Anharmonic zero-point energy of BeBr₂

In dimensionless normal coordinates q ∈ ℝ⁴, without rotational and Coriolis terms, model BeBr₂ by H = Σωᵢ(pᵢ² + qᵢ²)/2 + V₃ + V₄ + 0.04Σqᵢ⁶, with pᵢ = −i∂ᵢ. In cm⁻¹, ω₁ = 986 (Be–Br stretch), ω₂ = 237 (Be–Br stretch), ω₃ = 210 (bend) and ω₄ = 210 (bend), and

V₃ = −64q₁²q₂ − 5.8q₂³ + 32(q₂q₃² + q₂q₄²),
V₄ = 2.6q₁⁴ + 3.6q₁²q₂² − 12(q₁²q₃² + q₁²q₄²) + 0.13q₂⁴ − 2.7(q₂²q₃² + q₂²q₄²) + 2.4(q₃⁴ + q₄⁴) + 4.8q₃²q₄².

These are the leading terms, rounded, of a fit to B3LYP/def2-TZVPP gradients, and the sextic wall is added by hand. Bound the lowest eigenvalue E. All claims are about this model, not about experiment.

Bounds, including any figure marked "at least", are rounded outwards (lower ones down, upper ones up), and the threshold for t is rounded up. Widths and percentages come from the printed numbers.

The wall is needed. Without it, the potential along q = t(0, −1, 1, 0) is 223.5t² − 26.2t³ − 0.17t⁴, negative beyond t = 8.11, so a wave packet moved out there has arbitrarily low energy.

The harmonic ground state has energy 821.5, plus ¾(2.6 + 0.13 + 4.8) + ¼(3.6 − 24 − 5.4 + 4.8) = 0.3975 from V₄ and 0.3 from the wall. So E ≤ 822.1975. At second order, V₃'s mean slopes lower this by 8.7²/474 = 0.1597, and its three-quantum states by 1.2783 (0.4636 from q₁²q₂). The result, 820.7595, is no bound.

For polynomials Wᵢ(q), ‖(∂ᵢ + Wᵢ)ψ‖² ≥ 0 says that pᵢ² ≥ ∂ᵢWᵢ − Wᵢ². So E ≥ L if the potential plus Σωᵢ(∂ᵢWᵢ − Wᵢ²)/2 − L is a sum of squares. A semidefinite program finds W and Gram matrices of sizes 10, 6, 6, 2, 6, 2, 2 and 1, which are then made exact and checked. The slack is the distance from L to the best upper bound, 820.711, relative to the 1.49 by which the harmonic state lies above that.

terms in Wᵢ | coefficients | L | slack | time
linear | 5 | 500.6 | 21500% | 100 ms
linear, and qᵢ², qᵢ³ | 10 | 763.5 | 3840% | 100 ms
any quadratic (without qᵢ³) | 12 | 601.4 | 14700% | 200 ms
cubic in qᵢ and one other mode | 28 | 820.44 | 18% | 100 ms
any cubic | 28 | 820.44 | 18% | 100 ms

Ritz's method gives E ≤ 822.02 with up to 2 quanta (15 states), 820.718 with up to 4 quanta (70 states), 820.712 with up to 6 quanta (210 states) and 820.711 with up to 14 quanta (3060 states).

The last certificate's largest terms are

W₁ ≈ 0.9984q₁ − 0.0568q₁q₂ − 0.007q₁q₃² − 0.007q₁q₄² + 0.0026q₁³
W₂ ≈ 1.0002q₂ − 0.0732 + 0.0647q₃² + 0.0647q₄² − 0.0331q₁²
W₃ ≈ 1.0017q₃ + 0.0783q₂q₃ − 0.0219q₁²q₃ + 0.0094q₃³ + 0.0088q₃q₄²
W₄ ≈ 1.0017q₄ + 0.0783q₂q₄ − 0.0219q₁²q₄ + 0.0094q₄³ + 0.0088q₃²q₄

To first order, −64q₁²q₂ calls for 2·(−64)/2209 = −0.058 as the coefficient of q₁q₂ in W₁; the optimum has −0.057. The dual program is a relaxation: it minimizes the energy over moments of q that obey just these inequalities. The next table gives the fall in L when one Wᵢ alone is kept linear, and uncertified moments for linear W / cubic W / the best Ritz state.

mode | loss | ⟨q⟩ | ⟨q²⟩ | ⟨q⁴⟩
1 (986) | 150 | 0 | 0.916 / 0.504 / 0.504 | 68.72 / 0.73 / 0.76
2 (237) | 7.0 | 0.014 / 0.038 / 0.038 | 0.693 / 0.510 / 0.510 | 17.76 / 0.75 / 0.78
3 (210) | 0.92 | 0 | 0.719 / 0.497 / 0.496 | 31.53 / 0.71 / 0.73
4 (210) | 0.92 | 0 | 0.719 / 0.497 / 0.496 | 31.53 / 0.71 / 0.73

Of the first row's slack, the second row (one-mode terms) removes 82%, and the fourth (those and pairs of modes) 99.915%. For this model of BeBr₂, 820.44 ≤ E ≤ 820.711, a width of 0.033% of E. The harmonic value 821.5 is too high by at least 0.78, and the second-order one is too high by at least 0.048. With the wall raised from 0.04, the same methods give [820.87, 821.31] (width 0.44) at 0.12 and [822.1, 823.4] (width 1.3) at 0.4.

Gaps and ratios use the printed bounds unless stated. Intermediate decimals and uncertified values are each rounded from full precision. The final lower bound is the row 'any cubic', and needs its whole certificate, not just the terms printed.